Three quarks of masses 3, 8 and 8 with a Coulomb strength of 0.6

In the 3D continuum (ħ = 1), with no exchange symmetry imposed, H = p₁²/6 + p₂²/16 + p₃²/16 + Σ (rᵢⱼ − 0.6/rᵢⱼ). Bound the lowest energy E at zero total momentum.

Final and intermediate bounds are rounded outwards (lower ones down, upper ones up), with their coefficients rounded in the safe direction. Gaps come from the printed numbers.

1. Sharing the kinetic energy. Each of these momenta is conjugate to its pair's separation, and is squared using p₁ + p₂ + p₃ = 0:
k₁₂ = 0.7p₁ − 0.3p₂, k₁₂² = 0.7p₁² + 0.3p₂² − 0.21p₃²
k₁₃ = 0.7p₁ − 0.3p₃, k₁₃² = 0.7p₁² − 0.21p₂² + 0.3p₃²
k₂₃ = p₂/2 − p₃/2, k₂₃² = −p₁²/4 + p₂²/2 + p₃²/2
The kinetic energy is at least 0.136k₁₂² + 0.136k₁₃² + 0.1k₂₃², term by term:
p₁²: 0.7·0.136 + 0.7·0.136 − (1/4)·0.1 ≤ 1/6
p₂²: 0.3·0.136 − 0.21·0.136 + (1/2)·0.1 ≤ 1/16
p₃²: −0.21·0.136 + 0.3·0.136 + (1/2)·0.1 ≤ 1/16

2. The pairs. H is at least the sum of three pair Hamiltonians, each its ak² plus its potential. If φu > 0 and Q = r(h − ε)(φu)/φ ≥ 0, then h ≥ ε, by Barta's inequality. The polynomial u is the series solution of Q = 0, cut off and rounded down.
As 0.136 ≥ 1/7.36, pairs 12 and 13 are each at least h/7.36, with h = −∇² − 4.416/r + 7.36r.
ε = −0.89, φ = exp(−4.3r): Q = −ru″ − (2 − 8.6r)u′ + (4.184 − 17.6r + 7.36r²)u.
Then u = 1 + 2.09r + 1.51r² gives Q ≥ 0.004 + 0.05856r + 2.865r² − 11.20r³ + 11.11r⁴ ≥ 0, as 11.20² ≤ 4·2.865·11.11.
As 0.1 ≥ 1/10, pair 23 is at least h/10, with h = −∇² − 6/r + 10r.
ε = −4.73, φ = exp(−5.1r): Q = −ru″ − (2 − 10.2r)u′ + (4.2 − 21.28r + 10r²)u.
Then u = 1 + 2.1r + 1.49r² gives Q ≥ 0.02r + 1.966r² − 10.71r³ + 14.9r⁴ ≥ 0, as 10.71² ≤ 4·1.966·14.9.
So E ≥ −0.89/7.36 − 0.89/7.36 − 4.73/10 ≥ −0.715.

3. A Gaussian. Take ψ = exp(−(3r₁₂² + 3r₁₃² + 7r₂₃²)/2), and read its coefficients as conductances, with Laplacian
L = [6, −3, −3; −3, 10, −7; −3, −7, 10].
With node 3 grounded, its inverse is [10, 3; 3, 6]/51.
The resistances Rᵢⱼ are 10 (12), 10 (13) and 6 (23), over 51. Each component of rᵢⱼ has the variance Rᵢⱼ/2, so ⟨r⟩ = 2√(R/π) and ⟨1/r⟩ = 2/√(πR), while ⟨pᵢ²⟩ = 3Lᵢᵢ/2. The kinetic energy is (3/4)(6/3 + 10/8 + 10/8) = 27/8, Σ⟨1/r⟩ = 2√(51/π)·(1/√10 + 1/√10 + 1/√6) ≥ 8.3862, and Σ⟨r⟩ = 2(√10 + √10 + √6)/√(51π) ≤ 1.3864.

4. The upper bound. Stretching that state by t gives ⟨H⟩ ≤ 27/(8t²) + 1.3864t − 5.0317/t. At t = 1.04, E ≤ −0.275.

Result: −0.715 ≤ E ≤ −0.275. The gap is 14.1% of the trial state's kinetic energy, (27/8)/1.04² ≈ 3.12. Exact pair levels, which guided each ε, would give −0.647, and a basis of Gaussians gives −0.525 (both uncertified).

Second case. With no exchange symmetry imposed, H = p₁²/6 + p₂²/16 + p₃²/16 + Σ (rᵢⱼ − 1/rᵢⱼ).

1. Sharing the kinetic energy. As in the last case.

2. The pairs.
As 0.136 ≥ 1/7.36, pairs 12 and 13 are each at least h/7.36, with h = −∇² − 7.36/r + 7.36r.
ε = −10.96, φ = exp(−4.7r): Q = −ru″ − (2 − 9.4r)u′ + (2.04 − 11.13r + 7.36r²)u.
Then u = 1 + 1.02r gives Q ≥ 0.5388r − 3.993r² + 7.507r³ ≥ 0, as 3.993² ≤ 4·0.5388·7.507.
As 0.1 ≥ 1/10, pair 23 is at least h/10, with h = −∇² − 10/r + 10r.
ε = −22.33, φ = exp(−6.1r): Q = −ru″ − (2 − 12.2r)u′ + (2.2 − 14.88r + 10r²)u.
Then u = 1 + 1.1r gives Q ≥ 0.96r − 6.37r² + 11r³ ≥ 0, as 6.37² ≤ 4·0.96·11.
So E ≥ −10.96/7.36 − 10.96/7.36 − 22.33/10 ≥ −5.212.

3. A Gaussian. Take ψ = exp(−(2r₁₂² + 2r₁₃² + 5r₂₃²)/2), and read its coefficients as conductances, with Laplacian
L = [4, −2, −2; −2, 7, −5; −2, −5, 7].
With node 3 grounded, its inverse is [7, 2; 2, 4]/24.
The resistances Rᵢⱼ are 7 (12), 7 (13) and 4 (23), over 24. The kinetic energy is (3/4)(4/3 + 7/8 + 7/8) = 37/16, Σ⟨1/r⟩ = 2√(24/π)·(1/√7 + 1/√7 + 1/√4) ≥ 6.9426, and Σ⟨r⟩ = 2(√7 + √7 + √4)/√(24π) ≤ 1.6795.

4. The upper bound. Stretching that state by t gives ⟨H⟩ ≤ 37/(16t²) + 1.6795t − 6.9426/t. At t = 0.61, E ≤ −4.142.

Result: −5.212 ≤ E ≤ −4.142. The gap is 17.2% of the trial state's kinetic energy, (37/16)/0.61² ≈ 6.21. Exact pair levels would give −5.122, and a basis of Gaussians gives −4.808 (both uncertified).